Supersymmetric fermions on a graph of seven sites and twelve bonds

Spinless fermions may not occupy both ends of a bond, and the bonds are 1–2, 1–3, 1–4, 2–3, 2–5, 3–5, 4–5, 4–6, 4–7, 5–6, 5–7, 6–7. Pᵢ projects on the states with all neighbours of i empty, and H = Σᵢ λᵢ²Pᵢ + Σ λᵢλⱼ(Pᵢc†ᵢcⱼPⱼ + h.c.), the second sum over bonds. Find the lowest eigenvalue E₀, and the particle numbers N at which it occurs, for
  (a) λ = (1, 1, 1, 3, 3, 1, 1)
  (b) λ = (3, 1, 1, 1, 1, 3, 3)
  (c) λ = (2, 1, 2, 3, 2, 2, 1)
  (d) λ = (3, 1, 2, 3, 2, 1, 3)

(a) Q = Σ λᵢcᵢPᵢ has Q² = 0 and QQ† + Q†Q = H. So H ≥ 0, and Q pairs every state of positive energy with one of the other parity. Counting configurations by N gives Witten's index 1 − 7 + 9 = 3, so E₀ = 0. With kets listing the occupied sites, created in ascending order, Q|i⟩ = λᵢ|∅⟩ and
  Q|15⟩ = −3|1⟩ + |5⟩; Q|16⟩ = −|1⟩ + |6⟩; Q|17⟩ = −|1⟩ + |7⟩; Q|24⟩ = −3|2⟩ + |4⟩; Q|26⟩ = −|2⟩ + |6⟩; Q|27⟩ = −|2⟩ + |7⟩; Q|34⟩ = −3|3⟩ + |4⟩; Q|36⟩ = −|3⟩ + |6⟩; Q|37⟩ = −|3⟩ + |7⟩
On N = 1 to 2, Q has the ranks 1, 6, whatever the λ, as rescaling each ket by the product of its λᵢ shows. A sector has as many zero-energy states as configurations, minus the ranks of Q into it and out of it. At N = 2 the number of zero-energy states is 9 − 6 = 3, such as |16⟩ − |17⟩ − |26⟩ + |27⟩. On that state Q gives the coefficients −1 + 1 on |1⟩, 1 − 1 on |2⟩, 1 − 1 on |6⟩, −1 + 1 on |7⟩, and Q† finds no free site. All these sums vanish. So E₀ = 0, and it occurs only at N = 2.

(b) Now
  Q|15⟩ = −|1⟩ + 3|5⟩; Q|16⟩ = −3|1⟩ + 3|6⟩; Q|17⟩ = −3|1⟩ + 3|7⟩; Q|24⟩ = −|2⟩ + |4⟩; Q|26⟩ = −3|2⟩ + |6⟩; Q|27⟩ = −3|2⟩ + |7⟩; Q|34⟩ = −|3⟩ + |4⟩; Q|36⟩ = −3|3⟩ + |6⟩; Q|37⟩ = −3|3⟩ + |7⟩
On N = 1 to 2, Q has the ranks 1, 6. At N = 2 the number of zero-energy states is 9 − 6 = 3, such as |16⟩ − |17⟩ − 3|26⟩ + 3|27⟩. On that state Q gives the coefficients −3 + 3 on |1⟩, 9 − 9 on |2⟩, 3 − 3 on |6⟩, −3 + 3 on |7⟩, and Q† finds no free site. All these sums vanish. So E₀ = 0, and it occurs only at N = 2.

(c) Now
  Q|15⟩ = −2|1⟩ + 2|5⟩; Q|16⟩ = −2|1⟩ + 2|6⟩; Q|17⟩ = −|1⟩ + 2|7⟩; Q|24⟩ = −3|2⟩ + |4⟩; Q|26⟩ = −2|2⟩ + |6⟩; Q|27⟩ = −|2⟩ + |7⟩; Q|34⟩ = −3|3⟩ + 2|4⟩; Q|36⟩ = −2|3⟩ + 2|6⟩; Q|37⟩ = −|3⟩ + 2|7⟩
On N = 1 to 2, Q has the ranks 1, 6. At N = 2 the number of zero-energy states is 9 − 6 = 3, such as |16⟩ − 2|17⟩ − 2|26⟩ + 4|27⟩. On that state Q gives the coefficients −2 + 2 on |1⟩, 4 − 4 on |2⟩, 2 − 2 on |6⟩, −4 + 4 on |7⟩, and Q† finds no free site. All these sums vanish. So E₀ = 0, and it occurs only at N = 2.

(d) Now
  Q|15⟩ = −2|1⟩ + 3|5⟩; Q|16⟩ = −|1⟩ + 3|6⟩; Q|17⟩ = −3|1⟩ + 3|7⟩; Q|24⟩ = −3|2⟩ + |4⟩; Q|26⟩ = −|2⟩ + |6⟩; Q|27⟩ = −3|2⟩ + |7⟩; Q|34⟩ = −3|3⟩ + 2|4⟩; Q|36⟩ = −|3⟩ + 2|6⟩; Q|37⟩ = −3|3⟩ + 2|7⟩
On N = 1 to 2, Q has the ranks 1, 6. At N = 2 the number of zero-energy states is 9 − 6 = 3, such as 2|24⟩ − 6|26⟩ − |34⟩ + 3|36⟩. On that state Q gives the coefficients −6 + 6 on |2⟩, 3 − 3 on |3⟩, 2 − 2 on |4⟩, −6 + 6 on |6⟩, and Q† finds no free site. All these sums vanish. So E₀ = 0, and it occurs only at N = 2.